Stark shift of cyanophosphine at 8 kV/cm

Treat cyanophosphine (SMILES N#CP) as a rigid rotor with principal axes a, b and c, ignoring nuclear spin and any torsion or inversion (whose tunnelling can average away a component of a real dipole). Its calculated dipole (B3LYP/def2-SVPD) is 3.58 D along the a axis and 0.7 D along the c axis. With no angular momentum about the field, a state is a function of the field's direction n = (x, y, z) in the frame (a, b, c). In GHz, with its rounded rotational constants, a coupling of 0.5034 per D·kV/cm and L = −i n×∇ on the unit sphere,

H = 127.9 L_x² + 5.235 L_y² + 5.21 L_z² − 14.4x − 2.8z.

Bound its lowest eigenvalue E, and how well 8 kV/cm orients the dipole. All claims are about this model, not about experiment.

Bounds, including derived ones and any figure marked "at least", are rounded outwards (lower ones down, upper ones up), and the field term's minimum is rounded down. Gaps and percentages come from the printed bounds.

The field term alone gives E ≥ −14.6697. To use the kinetic energy, take Barta's bound E ≥ min Hψ/ψ with ψ = exp(k·n). The linear part of this local energy is (10.445k_x − 14.4)x + (133.135k_z − 2.8)z, when k_y = 0, and the rest is −127.9(n×k)_x² − 5.235(n×k)_y² − 5.21(n×k)_z². Cancelling the linear part, with k ≈ (1.38, 0, 0.021), proves E ≥ −9.96. The better choice k = (0.9, 0, 0.02) has

Hψ/ψ ≈ −4.9995x − 0.1373z − 0.0021x² + 0.1885xz − 4.2713y² − 4.2404z².

Add 4.272(x² + y² + z² − 1), which is zero, and complete the squares:

4.27(x + 0.02207z − 0.5854)² + 0.00074y² + 0.02957(z − 0.456)² − 5.7416.

Done in exact fractions, this gives E ≥ −5.742.

From above, k = (1.06, 0, 0.02) has |⟨n⟩| = coth 2|k| − 1/(2|k|) = 0.557600, with |k| = 1.06019, and energy (0.557600/1.06019)(5.2225·1.06² + 66.5675·0.02² − 14.4·1.06 − 2.8·0.02). Hence E ≤ −4.957.

For a convergent ladder, keep the spherical harmonics up to J, and within the rest replace the field term by its minimum, about −14.6697. That lowers H and leaves only shell J + 1 coupled; higher shells lie above 5.21(J + 2)(J + 3) − 14.6697. At J = 0 the coupled levels solve E = −14.4²/[3(−4.22 − E)] − 2.8²/[3(118.47 − E)], the rest of shell 1 lies at 118.44, and the bound is the least of all these.

J | lower | Ritz (upper) | gap/|E| | time
0 | −11 | 0 | 220% | 4 ms
1 | −5.27 | −4.61 | 13% | 5 ms
2 | −5.001 | −4.989 | 0.24% | 6 ms
3 | −4.998336 | −4.998261 | 0.0015% | 6 ms
4 | −4.9983261 | −4.9983258 | 6.0×10⁻⁶% | 7 ms

So the exponentials miss E by 15% from below and 0.83% from above, and the ladder passes them at J = 1 and J = 2. Second-order perturbation theory, −(14.4²/10.445 + 2.8²/133.135)/3 = −6.64, is too low by at least 1.6. Harmonic libration about the field, with quanta 12.39 and 16.85, gives half their sum less 14.6697, or −0.05, too high by at least 4.9. Taken alone, the dipole along a gives [−4.9830, −4.9829] and the dipole along c gives [−0.019630, −0.019629]; their sum is too low by at least 0.0042.

E is concave in the field, and its slope against the relative field is −√(14.4² + 2.8²)⟨cos⟩, for the angle between dipole and field. At 7.92 and 8.08 kV/cm it is at least −4.91745 and −5.07955, against at most −4.99832 midway. So (−4.91745 + 4.99832)/0.01 ≤ √(14.4² + 2.8²)⟨cos⟩ ≤ (−4.99832 + 5.07955)/0.01, and for cyanophosphine ⟨cos⟩ lies in [0.5512, 0.5538]. The last Ritz state has ⟨n⟩ = (0.561, 0, 0.011), uncertified, for a dipole along (0.982, 0, 0.191). The next eigenvalue of this H, 10.445 above E without a field, lies in [12.70715, 12.70717] by the last row's matrices, which is 17.7054 to 17.7055 above it.

Gaps and ratios use the printed bounds unless stated. Intermediate decimals and uncertified values are each rounded from full precision. The comparisons with E use the table's best bounds, which are tighter than the worked exponentials'.